Spin conditions in density-matrix bounds: NiN, (13e, 9o)

The bond length is set to 1.60 Å. H is the Coulomb Hamiltonian of 13 electrons in the 9 natural orbitals of a CASSCF/cc-pVDZ solution, averaged equally over ⁴A₂ and ²B₂, with 11 inner orbitals (7 a₁, 2 b₁, 2 b₂) kept full. This finite model is defined by its integrals in double precision, and its lower bounds say nothing about the continuum.

Orbitals (C2v labels; main atomic weights):
1 (a₂), 2 (a₁): Ni 3dδ
3 (b₂): π; Ni 3d 69%, N 2p 31%
4 (a₁): σ; Ni 3d 48%, N 2p 48%
5 (b₁): π; Ni 3d 64%, N 2p 35%
6 (a₁): mixed σ; Ni 4s 48%, Ni 3d 29%
7 (b₂): π*; N 2p 66%, Ni 3d 31%
8 (b₁): π*; N 2p 61%, Ni 3d 36%
9 (a₁): σ*; Ni 4s 42%, N 2p 31%

The determinant Φ with occupations |222221110⟩ and unpaired spins up lies at −1561.0181 hartree. E is H's lowest quartet eigenvalue, in millihartree (mEh) from there, and −E will be called the correlation energy. How much does each way of imposing the spin tighten the lower bound, and can the bounds order the quartet and the doublet of this H?

Energy bounds are rounded outwards (lower ones down, upper ones up). The gaps and percentages that follow come from the printed numbers.

⟨H⟩ is linear in the one- and two-electron density matrices (the moments), so its minimum under conditions that every state obeys is a lower bound, here certified in interval arithmetic. The minimizing moments are called the optimum. With annihilators a, occupations n = a†a and their total N, ⟨B†B⟩ ≥ 0 for any linear combination B of monomials aa (D), a†a† (Q) or a†a (G). For aaa (T1) or a†aa (T2), the three-electron terms cancel in ⟨B†B + BB†⟩ ≥ 0. T2′ is ⟨B†B + CC†⟩ ≥ 0, where C is of type a†aa and B adds single annihilators to it.

Full CI (264 ⁴A₂ functions) gives a state Ψ with the leading weights |222221110⟩ 0.750, |222220111⟩ 0.048, |221121211⟩ 0.030, |222111121⟩ 0.028, |221211220⟩ 0.027, |222021112⟩ 0.018 and occupations 1.985, 1.980, 1.896, 1.801, 1.890, 1.010, 1.102, 1.109, 0.226. Another quartet lies only about 4.3 mEh higher, so an optimum may resemble a mixture of states more than Ψ. Ψ proves E ≤ −207.65 and is numerically exact, so a lower bound's gap to that is its own slack. The lowest doublet (²B₂, led by |222222100⟩ 0.705, |222202120⟩ 0.072) is at most −219.00 and the lowest sextet (⁶A₁, led by |122221111⟩ 0.745, |122211121⟩ 0.067) is at most −144.6.

With only ⟨X(N − 13)⟩ = 0, for X = 1 or a†a, every spin is admitted, so the doublet caps the bound at −219.00. ⟨X(S_z − 3/2)⟩ = 0 admits every S ≥ 3/2. ⟨S²⟩ = 15/4 on spin-averaged moments admits mixtures, such as 5/8 doublet and 3/8 sextet (5/8×3/4 + 3/8×35/4 = 15/4). Those trial states give 5/8×(−219.00) + 3/8×(−144.6) ≈ −191.1, which is above E, so this mixture does no harm. One can also fix ⟨S²⟩ together with any S_z of the quartet. In the top component, S_z = 3/2, which is Ψ's and has 8 ↑ and 5 ↓ electrons, ⟨S₋S₊⟩ = 15/4 − 3/2×5/2 = 0, so ⟨XS₊⟩ = 0 as well.

Lower bounds on E, with gaps over the correlation energy (– was not run):
imposed | moments | DQG | DQG+T1 | DQG+T1+T2′ | seconds | ⟨S²⟩ at DQG
no spin | 498 | −275.5 (33%) | −267.8 (29%) | −242.0 (17%) | 0.3/0.6/3.6 | 1.81
S², averaged | 498 | −257.9 (24%) | −253.7 (22%) | −233.2 (12%) | 0.2/0.4/3.4 | 3.75
S_z = 3/2 alone | 1,279 | −231.4 (11%) | −226.91 (9.3%) | – | 2.4/3.7 | 3.86
S², S_z = 1/2 | 1,279 | −256.6 (24%) | −251.3 (21%) | – | 1.7/3.0 | 3.75
S², S_z = 3/2, S₊ | 1,279 | −230.7 (11%) | −226.24 (9.0%) | −215.44 (3.8%) | 2.4/4.2/27 | 3.75

The top component closes 54% of the averaged DQG gap. In a true quartet, the projection theorem gives that component's n↑, n↓ = n/2 ± 2/5 ⟨s·S⟩ for an orbital with occupation n and spin s. At the DQG optima (uncertified):
orbital | n↑, n↓ in Ψ | top component | averaged n | averaged ⟨s·S⟩ | implied n↑, n↓
1 | 0.997, 0.988 | 0.993, 0.593 | 1.849 | 0.209 | 1.008, 0.841
2 | 0.997, 0.983 | 0.996, 0.922 | 1.916 | 0.114 | 1.004, 0.912
3 | 0.997, 0.899 | 0.995, 0.877 | 1.845 | 0.109 | 0.966, 0.879
4 | 0.910, 0.892 | 0.925, 0.895 | 1.814 | 0.075 | 0.937, 0.877
5 | 0.997, 0.894 | 0.994, 0.866 | 1.840 | 0.115 | 0.966, 0.874
6 | 0.943, 0.067 | 0.924, 0.494 | 1.387 | 0.768 | 1.001, 0.386
7 | 0.997, 0.105 | 0.988, 0.123 | 0.986 | 1.098 | 0.932, 0.054
8 | 0.996, 0.113 | 0.986, 0.136 | 0.989 | 1.089 | 0.930, 0.059
9 | 0.167, 0.059 | 0.198, 0.095 | 0.374 | 0.173 | 0.256, 0.118
No quartet has n₁↑ = 1.008 or n₂↑ = 1.004.

With S_z = 3/2 alone, the DQG optimum breaks ⟨XS₊⟩ = 0 for X = a†₇↓a₇↑.
term of XS₊ | Ψ | that optimum
a†₁↑a†₇↓a₇↑a₁↓ | 0.000 | 0.000
a†₂↑a†₇↓a₇↑a₂↓ | 0.000 | 0.001
a†₃↑a†₇↓a₇↑a₃↓ | 0.000 | 0.000
a†₄↑a†₇↓a₇↑a₄↓ | 0.004 | 0.013
a†₅↑a†₇↓a₇↑a₅↓ | −0.001 | 0.000
a†₆↑a†₇↓a₇↑a₆↓ | 0.000 | −0.001
n₇↓ − n₇↑n₇↓ | 0.002 | 0.016
a†₇↓a†₈↑a₈↓a₇↑ | −0.001 | 0.011
a†₇↓a†₉↑a₉↓a₇↑ | −0.003 | −0.006
sum | 0.001 (0 before rounding) | 0.034

Even in the top component, the DQG optimum violates T1, for example on orbitals 4 [σ], 6 [mixed σ] and 9 [σ*]. Take B₁ = a₆↓a₆↑a₄↓ and B₂ = a₉↓a₉↑a₄↓ (braces are anticommutators).
rounded mean of | Ψ | DQG
{B₁†, B₁} = n₄↓n₆↑n₆↓ + (1−n₄↓)(1−n₆↑)(1−n₆↓) = 1 − n₄↓ − n₆↑ − n₆↓ + n₄↓n₆↑ + n₄↓n₆↓ + n₆↑n₆↓ | 0.015 | 0.423
{B₂†, B₂} = n₄↓n₉↑n₉↓ + (1−n₄↓)(1−n₉↑)(1−n₉↓) | 0.026 | 0.017
{B₁†, B₂} = [n₄↓ + (1−n₄↓)]a†₆↑a†₆↓a₉↓a₉↑ = a†₆↑a†₆↓a₉↓a₉↑ | −0.006 | −0.126
In the last column the cross term's size exceeds the Cauchy–Schwarz limit √(0.423×0.017) = 0.085. For B = B₁ + 3B₂, ⟨B†B + BB†⟩ = 0.423 + 9×0.017 − 6×0.126 = −0.180, against 0.213 in Ψ. Alone, this 2×2 block gives E ≥ −230.4, closing 1.3% of the gap.

There too, the DQG optimum violates T2, for example on orbitals 3 [π], 4 [σ], 6 [mixed σ], 7 [π*] and 9 [σ*]. Take B₁ = a†₃↓a₆↑a₄↓ and B₂ = a†₇↓a₉↓a₆↑.
rounded mean of | Ψ | DQG
{B₁†, B₁} = (1−n₃↓)n₄↓n₆↑ + n₃↓(1−n₄↓)(1−n₆↑) = n₃↓ − n₃↓n₄↓ − n₃↓n₆↑ + n₄↓n₆↑ | 0.058 | 0.075
{B₂†, B₂} = n₆↑(1−n₇↓)n₉↓ + (1−n₆↑)n₇↓(1−n₉↓) | 0.034 | 0.020
{B₁†, B₂} = −[n₆↑ + (1−n₆↑)]a†₄↓a†₇↓a₉↓a₃↓ = −a†₄↓a†₇↓a₉↓a₃↓ | 0.034 | 0.051
In the last column the cross term's size exceeds the Cauchy–Schwarz limit √(0.075×0.020) = 0.039. For B = B₁ − 2B₂, ⟨B†B + BB†⟩ = 0.075 + 4×0.020 − 4×0.051 = −0.049, against 0.058 in Ψ. Alone, this 2×2 block gains next to nothing.

With averaged moments, the DQG optimum violates T1, for example on orbitals 4 [σ], 6 [mixed σ] and 9 [σ*]. For B = a₉↑a₆↓a₄↑, {B†, B} = n₄↑n₆↓n₉↑ + (1−n₄↑)(1−n₆↓)(1−n₉↑) = 1 − n₄↑ − n₆↓ − n₉↑ + n₄↑n₆↓ + n₄↑n₉↑ + n₆↓n₉↑ has the mean 0.010 in the averaged Ψ, but −0.015 in that optimum.

The doublet is bounded with averaged moments and ⟨S²⟩ = 3/4. With the top component's bounds and the two trial energies, that encloses its height above the quartet.
conditions | doublet ≥ | at least | at most
DQG | −268.2 | −268.2 − (−207.65) = −60.55 | −219.00 − (−230.7) = 11.70
DQG+T1 | −264.7 | −264.7 − (−207.65) = −57.05 | −219.00 − (−226.24) = 7.24
DQG+T1+T2′ | −238.18 | −238.18 − (−207.65) = −30.53 | −219.00 − (−215.44) = −3.56
DQG+T1+T2′ proves that the doublet is the lower of the two in these orbitals.